Exactly solvable pieces for the spin-3/2 Heisenberg model on the kagome lattice with fully connected hexagons, J = (−1, 1, −1)

Spins 3/2 sit on the infinite kagome lattice with fully connected hexagons. Its 2D cell has three sites (A1 to A3), and A2(0,−1) is A2 shifted by (0,−1) cells. Each cell's 15 bonds form three symmetry classes:
class 1, J₁ = −1: A1–A2, A1–A2(0,−1), A1–A3, A1–A3(1,−1), A2–A3, A2–A3(1,0) (making a connected net)
class 2, J₂ = 1: A1–A2(−1,0), A1–A2(1,−1), A1–A3(1,0), A1–A3(0,−1), A2–A3(0,1), A2–A3(1,−1) (second neighbours, making separate nets)
class 3, J₃ = −1: A1–A1(1,0), A2–A2(1,−1), A3–A3(0,1) (diameters of the hexagons, making chains)
H = Σ J Sᵢ·Sⱼ counts each bond once, with ħ = 1. Bound the ground-state energy per site, e.

Decimal bounds are rounded outwards (lower ones down, upper ones up). Gaps and percentages come from the printed numbers.

Let cₖ be the mean of ⟨S·S⟩ over class k. The classes have 2, 2 and 1 bonds per site, so e = −2c₁ + 2c₂ − c₃. An operator inequality on a small piece, averaged over its symmetry copies, constrains c₁, c₂ and c₃ in any state. Minimizing e under such constraints gives a lower bound. A piece's sites are numbered as listed, and a sum of spins shares its letter with its quantum number.

Single bonds allow −15/4 ≤ c₁, c₂, c₃ ≤ 9/4, so e ≥ −57/4, with the optimum c = (9/4, −15/4, 9/4).

Stars.
(a) On the four-arm star {A1, A2(−1,0), A3(1,0), A3(0,−1), A2(1,−1)}, K = S₂+S₃+S₄+S₅ and T = S₁+K give S₁·K = (1/2)T(T+1) − (1/2)K(K+1) − 15/8, with minimum −21/2 at (K, T) = (6, 9/2) (next −9 at (5, 7/2), then −15/2 at (4, 5/2)). Its four bonds of class 2 give 4c₂ ≥ −21/2, which the last optimum's −15 violates.
By c₁ ≤ 9/4, c₃ ≤ 9/4 and (a), e = 2(−c₁) + (−c₃) + (1/2)(4c₂) ≥ −9/2 − 9/4 − 21/4 = −12, now at c = (9/4, −21/8, 9/4).

Simplices.
(b) On the triangle {A1, A2(−1,0), A3(0,−1)}, T = S₁+S₂+S₃ gives S₁·S₂ + S₁·S₃ + S₂·S₃ = (1/2)T(T+1) − 45/8, with minimum −21/4 at T = 1/2 (next −15/4 at 3/2, then −5/4 at 5/2). Its three bonds of class 2 give 3c₂ ≥ −21/4, which the last optimum's −63/8 violates.
By c₁ ≤ 9/4, c₃ ≤ 9/4 and (b), e = 2(−c₁) + (−c₃) + (2/3)(3c₂) ≥ −9/2 − 9/4 − 7/2 = −41/4, now at c = (9/4, −7/4, 9/4).

Complete multipartite pieces gain nothing, as c = (9/4, −7/4, 9/4) still satisfies all 21 inequalities kept for these pieces, which aren't listed here.

Pieces with weighted inner bonds.
(c) On the bow tie {A1, A2(−1,0), A3(0,−1), A3(1,0), A2(1,−1)}, K = S₂+S₃, L = S₄+S₅, M = K+L and T = S₁+M give 4S₁·M + 3S₄·S₅ + 3S₂·S₃ = 2T(T+1) − 2M(M+1) + (3/2)L(L+1) + (3/2)K(K+1) − 30, with minimum −69/2 at (K, L, M, T) = (1, 1, 2, 1/2), (1, 2, 3, 3/2) and (2, 2, 4, 5/2) (next −63/2), up to swapping like groups of sites. Its six bonds of class 2, counted with their weights, give 22c₂ ≥ −69/2, which the last optimum's −77/2 violates.
(d) On the 6-site simplex {A1, A2(−1,0), A3(0,−1), A3, A1(−1,0), A2(0,−1)}, K = S₁+S₂+S₃, L = S₄+S₅+S₆ and T = K+L give −6K·L + 5(S₄·S₅ + S₄·S₆ + S₅·S₆) + 5(S₁·S₂ + S₁·S₃ + S₂·S₃) = −3T(T+1) + (11/2)L(L+1) + (11/2)K(K+1) − 225/4, with minimum −54 at (K, L, T) = (1/2, 1/2, 1) and (9/2, 9/2, 9) (next −51 at (3/2, 3/2, 3) and (7/2, 7/2, 7)). Its six class-1, six class-2 and three class-3 bonds, counted with their weights, give −36c₁ + 30c₂ − 18c₃ ≥ −54, which the last optimum's −174 violates.
By (c) and (d), e = (1/66)(22c₂) + (1/18)(−36c₁ + 30c₂ − 18c₃) ≥ −23/44 − 3 = −155/44, now at c = (105/88, −69/44, −2).

Trial states give upper bounds.
Put all spins up. Then 0 of 6, 0 of 6 and 0 of 3 bonds are antiparallel, so c = (9/4, 9/4, 9/4) and e ≤ −9/4 = −2.25.
Or isolate the triangle {A1, A2, A3}, repeated in every cell. Rotation-averaged ground states make all other bonds vanish. On {A1, A2, A3}, T = S₁+S₂+S₃ gives −(S₁·S₂ + S₁·S₃ + S₂·S₃) = −(1/2)T(T+1) + 45/8, with minimum −27/4 at T = 9/2. So e ≤ (−27/4)/3 = −9/4 = −2.25.

Each row keeps the pieces above it, except in the last column. Gaps run from the exact fractions above to the −9/4 of the collinear state, relative to its magnitude.
pieces added | inequalities kept for these pieces (the strongest for each left side) | e ≥ | gap | e ≥ from these and single bonds
single bonds | 6 | −14.2500 | 533% | −14.2500
stars | 21 | −12.0000 | 433% | −12.0000
simplices | 7 | −10.2500 | 356% | −10.2500
complete multipartite pieces | 21 | −10.2500 | 356% | −14.2500
pieces with weighted inner bonds | 1587 | −3.5228 | 57% | −3.5228
Of the inequalities kept in all rows together, 1632 aren't printed above, as no bound in the table needs them.

So −3.5228 ≤ e ≤ −2.2500. The collinear state leaves slack 84 in (c) and 0 in (d). Multiplied by 1/66 and 1/18, that is 100% and 0% of the gap of 14/11. With e ≤ −9/4, the inequalities above force c₁ ≥ −1.569; c₂ ≥ −1.569.

Varying J₂ alone needs no new inequality. The bound is then a broken line:
J₂ | optimal c | e ≥
0 to 5/6 | (9/4, 9/4, 9/4) | −27/4 + (9/2)J₂
5/6 to 2 | (105/88, −69/44, −2) | −17/44 − (69/22)J₂
From J₂ = 0 to 5/6 the bound equals the energy of the collinear state, which is therefore a ground state there.